Forces and potentials from energy bounds for ¹A′ and ³A′ in LiHeH⁴⁺ (triangle with sides R and 3R/2 at 120°, R = 1.25 bohr)

Two electrons move in the continuum around fixed nuclei: H is a distance R from He and Li is 3R/2 from it, at an angle of 120°, where R = 1.25. In atomic units Ĥ = h₁ + h₂ + 1/r₁₂, with h = −∇²/2 − 1/r_H − 2/r_He − 3/r_Li. Energies omit the nuclear repulsion, 2/1.25 + 6/1.875 + 3/2.724 ≈ 5.901. The point group is Cs, with H at (1.71, 0, 0), He at (0.61, −0.59, 0) and Li at (−0.98, 0.39, 0). In each of the sectors ¹A′ (totally symmetric) and ³A′, the levels are E₀ ≤ E₁ ≤ …, with each multiplet counted once. What does an enclosure of E₀ prove about the exact state?

Bounds are rounded outwards (lower ones and ρ down, upper ones up), and the factor 2λ + 2c − s is rounded up. Relative widths come from the printed numbers.

Certified lower bounds on the levels of h include −5.956 (1a′), −4.388 (2a′), −2.698 (3a′) and −2.490 (4a′). Their sums bound the levels of Ĥ, as the repulsion is positive. Bazley's projection, 1/r₁₂ ≥ (Q r₁₂ Q)⁻¹ with Q spanned by the pairs of 41 orbitals, restores part of it:

sector | some low configurations without repulsion | Bazley's E₀ ≥ | Bazley's E₁ ≥
¹A′ | (1a′)² −11.912, 1a′ 2a′ −10.344, (2a′)² −8.776 | −10.393 | −9.712
³A′ | 1a′ 2a′ −10.344, 1a′ 3a′ −8.654, 1a′ 4a′ −8.446 | −9.803 | −8.163

A normalized ψ of K correlated Gaussians has λ = ⟨Ĥ⟩ and r = (Ĥ − λ)ψ. Even with half its kinetic energy, h is certified to stay above −11.9. So with T the electrons' kinetic energy and any s > 0, Ĥ + c ≥ (T + s)/2 for c = 23.8 + s/2. Given ρ ≤ E₁ and μ ≥ ⟨r|(Ĥ + c)⁻¹|r⟩, the weighted Temple inequality bounds λ − E₀ by ε = μ(ρ + c)/(ρ − λ). Where Bazley's bound on E₀ is closer, ε is the distance to that. The part χ of ψ orthogonal to the exact state lies above ρ and has ⟨χ|Ĥ − E₀|χ⟩ ≤ ε, so ‖χ‖² ≤ b = ε/(ρ − λ) and ⟨χ|T|χ⟩ ≤ τ = 2ε + (2λ + 2c − s)b. By hydrogen's inequality ⟨χ|1/r|χ⟩ ≤ ‖χ‖‖∇χ‖, its 1/r₁₂ is at most √(bτ), and its Σ1/r over both electrons twice that. For an operator A ≥ 0, √⟨A⟩ obeys the triangle inequality, so the exact mean lies between the two values (√⟨ψ|A|ψ⟩ ± √⟨χ|A|χ⟩)², once the larger is divided by 1 − b. Each step is rounded outwards, with μ covering the rounding of λ, and each ± has one more unit in its last digit for the rounding of the root before it.

¹A′ has ρ = −9.712, s = 5 and c = 26.3. Some smaller bases give:

K | λ | μ | ε | b | τ | √(T in ψ) ± √τ | exact T
64 | −10.27722 | 0.000338 | 0.00992 | 0.0176 | 0.496 | 2.605 ± 0.706 | [3.6, 11.2]
128 | −10.27735 | 3.49×10⁻⁵ | 0.00103 | 0.00183 | 0.0516 | 2.605 ± 0.229 | [5.6, 8.1]

At K = 256 (47 s), λ = −10.277362 and μ = 4.52×10⁻⁶. Rounding up, ε = 0.000133, b = 0.000133/0.565362 = 0.000236, τ = 2·0.000133 + 27.05·0.000236 = 0.00665 and √(bτ) = 0.00126.

A | mean in ψ | its root ± √(bound in χ) | exact mean | relative width
T | 6.78448 | 2.6047 ± 0.0817 | [6.36, 7.22] | 13%
1/r₁₂ | 1.34494 | 1.1597 ± 0.0356 | [1.26, 1.43] | 13%
Σ1/r_H | 0.83701 | 0.9149 ± 0.0503 | [0.74, 0.94] | 24%
Σ1/r_He | 1.39326 | 1.1804 ± 0.0503 | [1.27, 1.52] | 18%
Σ1/r_Li | 4.92775 | 2.2199 ± 0.0503 | [4.70, 5.16] | 9.3%

³A′ has ρ = −8.163, s = 5 and c = 26.3. Some smaller bases give:

K | λ | μ | ε | b | τ | √(T in ψ) ± √τ | exact T
32 | −9.7938 | 0.00275 | 0.0092 | 0.00565 | 0.177 | 2.588 ± 0.422 | [4.6, 9.2]
64 | −9.79492 | 0.000295 | 0.00328 | 0.00201 | 0.0629 | 2.588 ± 0.252 | [5.4, 8.1]
128 | −9.795032 | 2.88×10⁻⁵ | 0.000321 | 0.000197 | 0.00616 | 2.5880 ± 0.0786 | [6.29, 7.12]

At K = 256 (49 s), λ = −9.7950425 and μ = 3.91×10⁻⁶. Rounding up, ε = 0.0000435, b = 0.0000435/1.6320425 = 2.67×10⁻⁵, τ = 2·0.0000435 + 28.01·2.67×10⁻⁵ = 0.000835 and √(bτ) = 0.000150.

A | mean in ψ | its root ± √(bound in χ) | exact mean | relative width
T | 6.69763 | 2.5880 ± 0.0290 | [6.54, 6.85] | 4.6%
1/r₁₂ | 0.53346 | 0.7304 ± 0.0124 | [0.515, 0.552] | 6.9%
Σ1/r_H | 1.23760 | 1.1125 ± 0.0175 | [1.199, 1.277] | 6.3%
Σ1/r_He | 2.56864 | 1.6027 ± 0.0175 | [2.51, 2.63] | 4.7%
Σ1/r_Li | 3.55042 | 1.8843 ± 0.0175 | [3.48, 3.62] | 3.9%

The total energy E is E₀ ∈ [λ − ε, λ] plus the centres' own [5.9011, 5.9012]. The virial theorem gives the force on a uniform stretch, −R dE/dR = E + ⟨T⟩:

state | E | E + ⟨T⟩ | dE/dR | the frame tends to
¹A′ | [−4.3764, −4.3761] | [1.9836, 2.8439] | [−2.28, −1.58] | expand
³A′ | [−3.8940, −3.8938] | [2.6460, 2.9562] | [−2.37, −2.11] | expand

The exact means are ordered (with overlapping ones in braces) as follows.
T: {¹A′, ³A′}
1/r₁₂: ³A′ < ¹A′
Σ1/r_H: ¹A′ < ³A′
Σ1/r_He: ¹A′ < ³A′
Σ1/r_Li: ³A′ < ¹A′